# Decoupling the two spins with squares of Cholesky vectors: 6 electrons in 4 orbitals of 1,2,4,5-tetrazine

1,2,4,5-tetrazine (C₂H₂N₄, SMILES c1nncnn1, with its heavy atoms numbered from the left). Bond lengths in Å: N3–C4, C4–N5 1.32; N5–N6 1.30. We keep 6 electrons in 4 localized RHF/6-31G orbitals, and freeze the other 36. Filled in the mean field: 1 = sp(N3), 2 = sp(N5), 3 = π(N3–C4–N5). Empty: 4 = π*(C4–N5–N6). The exchange integrals (pq|pq) listed below are rounded up, to keep the repulsion positive.

H = Σ h_pq E_pq + ½ Σ (pq|rs) (E_pq E_rs − δ_qr E_ps), where E_pq = a†_p↑ a_q↑ + a†_p↓ a_q↓. It is defined by these rounded integrals, in millihartree, with h_pq = h_qp and (pq|rs) = (qp|rs) = (rs|pq). Any others are zero.
h11 = −2441, h22 = −2441, h33 = −2308, h44 = −1898, h12 = −25, h13 = −16, h14 = 9, h23 = −16, h24 = 5, h34 = 116
(11|11) = 781, (11|22) = 186, (11|33) = 350, (11|44) = 234, (22|22) = 781, (22|33) = 350, (22|44) = 490, (33|33) = 408, (33|44) = 376, (44|44) = 480
(12|12) = 2, (13|13) = 18, (14|14) = 5, (23|23) = 18, (24|24) = 45, (34|34) = 81
(11|12) = −2, (11|13) = 8, (11|14) = −39, (11|23) = −8, (11|24) = −1, (11|34) = 38, (22|12) = −2, (22|13) = −8, (22|14) = 18, (22|23) = 8, (22|24) = −2, (22|34) = −120, (33|12) = 4, (33|13) = 4, (33|14) = 1, (33|23) = 4, (33|24) = −1, (33|34) = 20, (44|12) = 2, (44|13) = −3, (44|14) = 14, (44|23) = 5, (44|34) = −58
(12|13) = −2, (12|23) = −2, (12|24) = 3, (12|34) = 3, (13|23) = 1, (13|34) = 5, (14|23) = 1, (14|24) = 1, (14|34) = −5, (23|24) = −26, (24|34) = 3

Proved bounds are rounded outwards, and the gaps between them come from the printed numbers. Means, estimates and other approximate numbers below are rounded one at a time, so a list of them can miss its exact total in the last digit, and one that shows as zero may just be small. The bounds and gains that are used to compare choices come from unrounded coefficients, so a proof with rounded ones can differ from them. Choices that are combined are tuned again together, so their gains do not simply add.

The aim is to bound the lowest energy E of 6 electrons from below. Every level has a state with three electrons of each spin. One spin then has 4 states, against 16 for both together. So the plan is to pay for the repulsion between opposite spins with squares, and to solve what is left for each spin exactly.

## A trial state

H is small enough to diagonalize numerically, so we use the ground state and its energy to choose a short trial state, allowing up to seven configurations and 26 determinants in all. For an upper bound, mix these configurations, where |2220⟩ means a†_1↑ a†_1↓ a†_2↑ a†_2↓ a†_3↑ a†_3↓ acting on the vacuum, and so on:
φ1 = |2220⟩
φ2 = |2202⟩
φ3 = |2022⟩
The determinant |2220⟩ has the energy −2·2441 − 2·2441 − 2·2308 + 781 + 781 + 408 + 4·186 + 4·350 + 4·350 − 2·2 − 2·18 − 2·18 = −8942. By the Slater–Condon rules, the lower triangle of ⟨φi|H + 8942|φj⟩ is
φ1: 0
φ2: 81, 960
φ3: 45, 18, 949
Take ψ = 50 φ1 − 4 φ2 − 2 φ3. Then ⟨ψ|H + 8942|ψ⟩ = −21956 and ⟨ψ|ψ⟩ = 2520, so E ≤ −8942 − 21956/2520 ≤ −8950.7.

## The repulsion between the spins

For one spin, let δn1 be the occupation of orbital 1 less its value in φ1, let T12 = a†_1 a_2 + a†_2 a_1, and so on, and let X_pq be δn_p for p = q and T_pq for p < q. Then
H = −3742 + H↑ + H↓ + C, with C = Σ (pq|rs) X_pq↑ X_rs↓.
Here H↑ has all the terms that act only on up electrons, along with the mean field of the down electrons in φ1, and likewise H↓. Eliminate δn4, since the δn add up to zero, and factorize C by Cholesky's method, each time taking the largest remaining diagonal element among the T that excite φ1. With the vectors rounded, and their weights lowered to keep the rest positive,
C = 80 L1↑ L1↓ + 44 L2↑ L2↓ + 4 L3↑ L3↓ + C′
L1 = T34 + 1.19 δn1 − 0.77 δn2 + 0.96 δn3 + 0.04 T12 + 0.06 T13 − 0.06 T14 + 0.04 T24
L2 = T24 − 0.11 δn1 + 0.01 δn2 − 0.09 δn3 + 0.06 T12 + 0.03 T14 − 0.58 T23
L3 = T14 − 10.09 δn1 + 0.06 δn2 − 1.77 δn3 + 0.02 T12 + 0.06 T13 + 0.38 T23 − 0.03 T24 − 0.04 T34
Exact elimination shows that the matrix of C′ is positive too, so C′ is a sum of more such terms.

## The plain squares

The square (L↑ + L↓)² shows that L↑ L↓ ≥ −½ L↑² − ½ L↓². Using this for every term cancels the repulsion within each spin too, and leaves each spin the one-electron operator
F = −2665.5 − 210 δn1 − 230 δn2 − 354.5 δn3 − 3.5 δn4 − 24 T12 − 10.5 T13 − 22.5 T14 − 14.5 T23 − 2 T24 + 24 T34
Its lowest eigenvalue, rounded down and checked in exact arithmetic, gives Onsager's bound, E ≥ −3742 − 2·2669.7 = −9081.4, which is about 130.7 below the upper bound. In φ1, each T_ia from a filled to an empty orbital has ⟨T_ia²⟩ = 1, so these squares have the mean Σ (ia|ia) = 5 + 45 + 81 = 131.

## Squares that nearly vanish

Let A be the anti-Hermitian partner of L, with a†_i a_a − a†_a a_i in place of each such T_ia, and no other terms. Then L + A annihilates φ1. For any w > 0 and any y,
w |L↑ + y A↑ + L↓/4w|² = ½ L↑ L↓ + w |L↑ + y A↑|² + L↓²/16w,
where |B|² = B†B, and the same square with the spins exchanged pays for the other half. The plain square has w = ¼ and y = 0. With y near 1, a larger w lowers φ1 less, but lowers the state that L excites more. Suppose that L has the weight K, and that the state excited by its first T lies Δ above φ1 in F. If nothing else mattered, the best values would be w = √(Δ² + K²)/4K and y = Δ/√(Δ² + K²), and would raise the bound by K + Δ − √(Δ² + K²).

That estimate takes each vector alone, and ignores all other states and terms. The last column is what each really adds to those above it, with every w and y tuned (computed, not proved).

| vector | K | Δ | estimated w | estimated gain | computed gain |
| --- | --- | --- | --- | --- | --- |
| L1 | 80 | 351 | 1.1 | 71.0 | 69.0 |
| L2 | 44 | 226.5 | 1.3 | 39.8 | 33.9 |
| L3 | 4 | 206.5 | 12.9 | 4.0 | 14.0 |

Treat L1, L2 and L3, and keep the plain squares for the rest. Each spin is then left with the matrix F − Σ K (w |L + y A|² + L²/16w − ½ L²). Rounding can spoil the best w and y, so for a proof we tune them three times, with different safety margins, and keep the best rounded set.
Tuning gives (w, y) = (0.85, 1.02) for L1, (w, y) = (0.92, 0.94) for L2 and (w, y) = (0.45, 1.36) for L3. With one spin's occupations written in a row, the diagonal elements of its matrix are then about
1110: −2611, 1101: −2598, 1011: −2600, 0111: −2553
Its lowest eigenvector has a weight of about 0.93 on the mean field, and its lowest eigenvalue is at least −2611.3. So E ≥ −3742 − 2·2611.3 = −8964.6.

The lower bound is at most 13.9 below the upper bound. Evaluating each nonnegative part in ψ shows where that slack lies.

| part | slack |
| --- | --- |
| the squares for L1 | 4.2 |
| the squares for L2 | 3.6 |
| the squares for L3 | 1.8 |
| the plain squares for the rest of C | 3.8 |
| each spin's matrix, above its lowest eigenvalue | 0.5 |

We also tried measuring each X in the squares from a new centre, found by a numerical search. A proof with the new centres raises the bound by only about 0.6, so keep the simpler one.

## Result

So −8964.6 ≤ E ≤ −8950.7 is proved for this Hamiltonian. The window is 13.9 millihartree wide, against the 8.7 by which the upper bound lies below the mean-field determinant. Diagonalizing in floating point gives E ≈ −8950.9, which isn't part of the proof.